Three spinless fermions in a tilted box with two barriers, in one dimension

Three spinless fermions (ħ = m = 1) move in the continuum between hard walls at x = ±8, in the potential v(x) = 2χ[−2.75, −2.25] + 0.2x + 0.5χ[2, 3], where χ is 1 on its interval and 0 elsewhere. They have the Gaussian repulsion w(r) = 4 exp(−r²). E is the lowest level, and E′ the second level.

Bounds, including those on one-particle levels and Onsager's cost, are rounded outwards (lower ones down, upper ones up). Tabulated gaps come from the printed numbers.

The lowest one-particle levels are:
orbital | free wavenumber | energy to first order in v | certified at least
1 | (1/16)π | 0.019 + 0.146 | −0.963
2 | (1/8)π | 0.077 + 0.129 | −0.417
3 | (3/16)π | 0.173 + 0.004 | 0.051
4 | (1/4)π | 0.308 + 0.157 | 0.318
5 | (5/16)π | 0.482 + 0.111 | 0.642
Dropping w gives E ≥ −0.963 − 0.417 + 0.051 = −1.329.

Onsager: w is positive definite, so the three particles with countercharges 0.4, 0.4 and 0.3 at −6.75, −4 and −0.75 have energy ≥ 0, self-terms included. In place of their repulsion, v gains 0.4w(|x + 6.75|) + 0.4w(|x + 4|) + 0.3w(|x + 0.75|), at a cost of ½(3 + 0.4² + 0.4² + 0.3²)w(0) + 0.16w(2.75) + 0.12w(3.25) + 0.12w(6) ≤ 6.821. The new levels give E ≥ 0.020 + 0.601 + 0.725 − 6.821 = −5.475, worse than dropping w.

A preliminary trial state gives E ≤ −1.01. Bazley's inequality w ≥ P[P(w + c)⁻¹P]⁻¹P − c holds for any projection P and shift c > 0. If P keeps the orbital products with energy under the cutoff −1.01 + 3c, all others stay at or above −1.01, and a finite matrix gives the bound. Projected singly, the pairs in the orbitals (1,2,3), even or odd under exchange, would trade means for harmonic means:
pair | number | ⟨w⟩ | 1/⟨1/(w + 0.05)⟩ − 0.05
(1,2) odd | 1 | 1.086 − 0.714 ≈ 0.372 | 0.044
(1,3) odd | 1 | 0.164 − 0.089 ≈ 0.075 | 0.005
(2,3) odd | 1 | 0.235 − 0.127 ≈ 0.108 | 0.009
First order is about −1.329 + 0.372 + 0.075 + 0.108 ≈ −0.774. The cutoff −0.86 keeps two states and gives −1.264. The best trial state's main configurations in the first eight orbitals have these uncertified weights.
orbitals | energy | in that matrix's lowest state | in the best trial state
(1,2,3) | −0.963 − 0.417 + 0.051 = −1.329 | 0.9846 | 0.8429
(1,2,4) | −0.963 − 0.417 + 0.318 = −1.062 | 0.0154 | 0.0959
(2,3,4) | −0.417 + 0.051 + 0.318 = −0.048 | left out | 0.0295
(1,3,4) | −0.963 + 0.051 + 0.318 = −0.594 | left out | 0.0097
(2,3,5) | −0.417 + 0.051 + 0.642 = 0.276 | left out | 0.0026
(1,2,5) | −0.963 − 0.417 + 0.642 = −0.738 | left out | 0.0020
(1,4,5) | −0.963 + 0.318 + 0.642 = −0.003 | left out | 0.0019
all others | – | under 0.0005 | 0.0155

Rayleigh–Ritz gives upper bounds, and gaps are relative to w's effect, 0.312.
c | cutoff | states | lower | upper | gap | time
0.05 | −0.86 | 2 | −1.27 | −0.87 | 128% | 40 ms
0.3 | −0.11 | 7 | −1.16 | −0.89 | 87% | 40 ms
0.7 | 1.09 | 28 | −1.069 | −0.984 | 27% | 40 ms
1.5 | 3.49 | 134 | −1.027 | −1.012 | 4.8% | 60 ms
3 | 7.99 | 531 | −1.01771 | −1.01729 | 0.13% | 0.20 s
5 | 13.99 | 1347 | −1.017488 | −1.017399 | 0.029% | 1.3 s
So −1.017488 ≤ E ≤ −1.017399. Even without w, the enclosures of the orbital energies would leave a gap of 9.1×10⁻⁵. The trial state has ⟨Σw⟩ ≈ 0.191 and largest natural occupations 0.997, 0.993, 0.990, 0.009.

The same method encloses the other states.
state | bound without w | main orbitals and weight | lower | upper | minus E
second level | −1.062 | (1,2,5), 68% | −0.51587 | −0.51573 | [0.501529, 0.501758]
third level | −0.738 | (1,3,4), 57% | −0.19449 | −0.19433 | [0.822909, 0.823158]

Other repulsions give:
w | E | E′ − E
0.4 exp(−r²) | [−1.27749, −1.27733] | [0.33200, 0.33248]
exp(−r²) | [−1.21558, −1.21525] | [0.41300, 0.41416]
2 exp(−r²) | [−1.13414, −1.13364] | [0.47686, 0.47820]
6 exp(−r²) | [−0.93612, −0.93575] | [0.50421, 0.50502]